Exactly solvable pieces for the spin-1/2 Heisenberg model on the rhombohedral lattice, J = (1, 1/4)

Spins 1/2 sit on the infinite rhombohedral lattice (triangular layers in ABC stacking). Its 3D cell has one site (A), and A(1,−1,0) is A shifted by (1,−1,0) cells. Each cell's six bonds form two symmetry classes:
class 1, J₁ = 1: A–A(1,−1,0), A–A(1,0,1), A–A(0,1,1) (in a layer, making sheets)
class 2, J₂ = 1/4: A–A(1,0,0), A–A(0,1,0), A–A(0,0,1) (between layers, making a connected net)
H = Σ J Sᵢ·Sⱼ counts each bond once, with ħ = 1. Bound the ground-state energy per site, e.

Decimal bounds are rounded outwards (lower ones down, upper ones up). Gaps and percentages come from the printed numbers.

Let cₖ be the mean of ⟨S·S⟩ over class k. The classes have 3 and 3 bonds per site, so e = 3c₁ + (3/4)c₂. An operator inequality on a small piece, averaged over its symmetry copies, constrains c₁ and c₂ in any state. Minimizing e under such constraints gives a lower bound. A piece's sites are numbered as listed, and a sum of spins shares its letter with its quantum number.

Single bonds allow −3/4 ≤ c₁, c₂ ≤ 1/4, so e ≥ −45/16, with the optimum c = (−3/4, −3/4).

Stars.
(a) On the six-arm star {A, A(1,−1,0), A(−1,1,0), A(1,0,1), A(−1,0,−1), A(0,1,1), A(0,−1,−1)}, K = S₂+…+S₇ and T = S₁+K give S₁·K = (1/2)T(T+1) − (1/2)K(K+1) − 3/8, with minimum −2 at (K, T) = (3, 5/2) (next −3/2 at (2, 3/2), then −1 at (1, 1/2)). Its six bonds of class 1 give 6c₁ ≥ −2, which the last optimum's −9/2 violates.
(b) On the twelve-arm star {A, A(1,0,0), A(−1,0,0), A(0,1,0), A(0,−1,0), A(0,0,1), A(0,0,−1), A(1,−1,0), A(−1,1,0), A(1,0,1), A(−1,0,−1), A(0,1,1), A(0,−1,−1)}, K = S₂+…+S₁₃ and T = S₁+K give S₁·K = (1/2)T(T+1) − (1/2)K(K+1) − 3/8, with minimum −7/2 at (K, T) = (6, 11/2) (next −3 at (5, 9/2), then −5/2 at (4, 7/2)). Its six class-1 and six class-2 bonds give 6c₁ + 6c₂ ≥ −7/2, which the last optimum's −9 violates.
By (a) and (b), e = (3/8)(6c₁) + (1/8)(6c₁ + 6c₂) ≥ −3/4 − 7/16 = −19/16, now at c = (−1/3, −1/4).

Simplices.
(c) On the triangle {A, A(1,−1,0), A(0,−1,−1)}, T = S₁+S₂+S₃ gives S₁·S₂ + S₁·S₃ + S₂·S₃ = (1/2)T(T+1) − 9/8, with minimum −3/4 at T = 1/2 (next 3/4 at 3/2). Its three bonds of class 1 give 3c₁ ≥ −3/4, which the last optimum's −1 violates.
(d) The triangle {A, A(1,0,0), A(0,0,−1)} has the levels of (c). Its bonds 2–3 (class 1) and 1–2, 1–3 (class 2) give c₁ + 2c₂ ≥ −3/4, which the last optimum's −5/6 violates.
By (c) and (d), e = (7/8)(3c₁) + (3/8)(c₁ + 2c₂) ≥ −21/32 − 9/32 = −15/16, now at c = (−1/4, −1/4).

Complete multipartite pieces gain nothing, as c = (−1/4, −1/4) still satisfies all 5 inequalities kept for these pieces, which aren't listed here.

Pieces with weighted inner bonds.
(e) On the three-triangle windmill {A, A(1,−1,0), A(1,0,1), A(−1,1,0), A(0,1,1), A(−1,0,−1), A(0,−1,−1)}, K = S₂+S₃, L = S₄+S₅, M = S₆+S₇, N = K+L+M and T = S₁+N give 2S₁·N + S₆·S₇ + S₄·S₅ + S₂·S₃ = T(T+1) − N(N+1) + (1/2)M(M+1) + (1/2)L(L+1) + (1/2)K(K+1) − 3, with minimum −13/4 at (K, L, M, N, T) = (0, 0, 1, 1, 1/2), (0, 1, 1, 2, 3/2) and (1, 1, 1, 3, 5/2) (next −9/4), up to swapping like groups of sites. Its nine bonds of class 1, counted with their weights, give 15c₁ ≥ −13/4, which the last optimum's −15/4 violates.
(f) On the 7-site piece {A, A(1,0,0), A(0,1,0), A(0,0,−1), A(−1,0,0), A(0,−1,0), A(0,0,1)}, K = S₂+S₃+S₄, L = S₅+S₆+S₇, M = K+L and T = S₁+M give 3S₁·M + S₅·S₆ + S₅·S₇ + S₆·S₇ + S₂·S₃ + S₂·S₄ + S₃·S₄ = (3/2)T(T+1) − (3/2)M(M+1) + (1/2)L(L+1) + (1/2)K(K+1) − 27/8, with minimum −9/2 at (K, L, M, T) = (1/2, 1/2, 1, 1/2), (1/2, 3/2, 2, 3/2) and (3/2, 3/2, 3, 5/2) (next −3 at (1/2, 3/2, 1, 1/2) and (3/2, 3/2, 2, 3/2)), up to swapping like groups of sites. Its six class-1 and six class-2 bonds, counted with their weights, give 6c₁ + 18c₂ ≥ −9/2, which the last optimum's −6 violates.
By (e) and (f), e = (11/60)(15c₁) + (1/24)(6c₁ + 18c₂) ≥ −143/240 − 3/16 = −47/60, now at c = (−13/60, −8/45).

Trial states give upper bounds.
Point the spins in a plane, and turn them by 30°, 150° and 105° per cell along the three axes. Then c₁ = (1/12)cos 105° + (1/12)cos 120° + (1/12)cos 135° and c₂ = (1/12)cos 30° + (1/12)cos 105° + (1/12)cos 150°, so e ≤ −0.3826.
Put A up, reversing with each step along the second or third axis. Then 2 of 3 and 2 of 3 bonds are antiparallel, so c = (−1/12, −1/12) and e ≤ −5/16 = −0.3125.
On each antiparallel bond of class 1, with i up and j down, now apply exp(−2iθ SˣᵢSʸⱼ), and write s = sin θ, u = cos θ. These gates commute, and a partner of spin S shortens a site's mean spin by u^(2S). Summing 2S over a site's partners gives m = 4. With g = uᵐ⁻¹, a gated bond's ⟨S·S⟩ is multiplied by gᵢgⱼ + s(gᵢ + gⱼ), and any other's by u^(2S) for each partner that its ends don't share:
  c₁ = (1/12)u⁴ − (1/6)u⁶ − (1/3)su³
  c₂ = −(1/12)u⁸
At s = 0.31, c ≈ (−0.1438, −0.0556) and e ≤ −0.4731.
Or isolate the braced square {A, A(1,0,1), A(1,−1,0), A(0,1,1)}, repeated by (1,1,1), (1,−1,1) and (1,−1,−1). Rotation-averaged ground states make all other bonds vanish. On {A, A(1,0,1), A(1,−1,0), A(0,1,1)}, K = S₃+S₄ and T = S₁+S₂+K give S₁·S₂ + S₁·K + S₂·K = (1/2)T(T+1) − (1/2)K(K+1) − 3/4, with minimum −7/4 at (K, T) = (1, 0). So e ≤ (−7/4)/4 = −7/16 = −0.4375.

Each row keeps the pieces above it, except in the last column. Gaps run from the exact fractions above to the −0.4731 of the gated state, relative to its magnitude.
pieces added | inequalities kept for these pieces (the strongest for each left side) | e ≥ | gap | e ≥ from these and single bonds
single bonds | 4 | −2.8125 | 494% | −2.8125
stars | 7 | −1.1875 | 151% | −1.1875
simplices | 3 | −0.9375 | 98% | −0.9375
complete multipartite pieces | 5 | −0.9375 | 98% | −1.5000
pieces with weighted inner bonds | 71 | −0.7834 | 66% | −0.7834
The last column also rests on:
  4c₁ ≥ −2, from equal weights on the square {A, A(1,−1,0), A(1,0,1), A(0,−1,−1)} (opposite corners first)
  4c₁ + 4c₂ ≥ −2, from equal weights on the square pyramid {A(1,0,0), A, A(1,1,1), A(0,1,0), A(1,0,1)}
  for complete multipartite pieces, e = (9/16)(4c₁) + (3/16)(4c₁ + 4c₂) ≥ −9/8 − 3/8 = −3/2
Of the inequalities kept in all rows together, 78 aren't printed above, as no bound in the table needs them.

So −0.7834 ≤ e ≤ −0.4731. The gated state leaves slack 1.0930 in (e) and 2.6364 in (f). Multiplied by 11/60 and 1/24, that is 65% and 35% of the gap of 0.3103. With e ≤ −0.4731, single bonds and the lettered inequalities force −0.217 ≤ c₁ ≤ −0.103; −0.216 ≤ c₂ ≤ 0.236.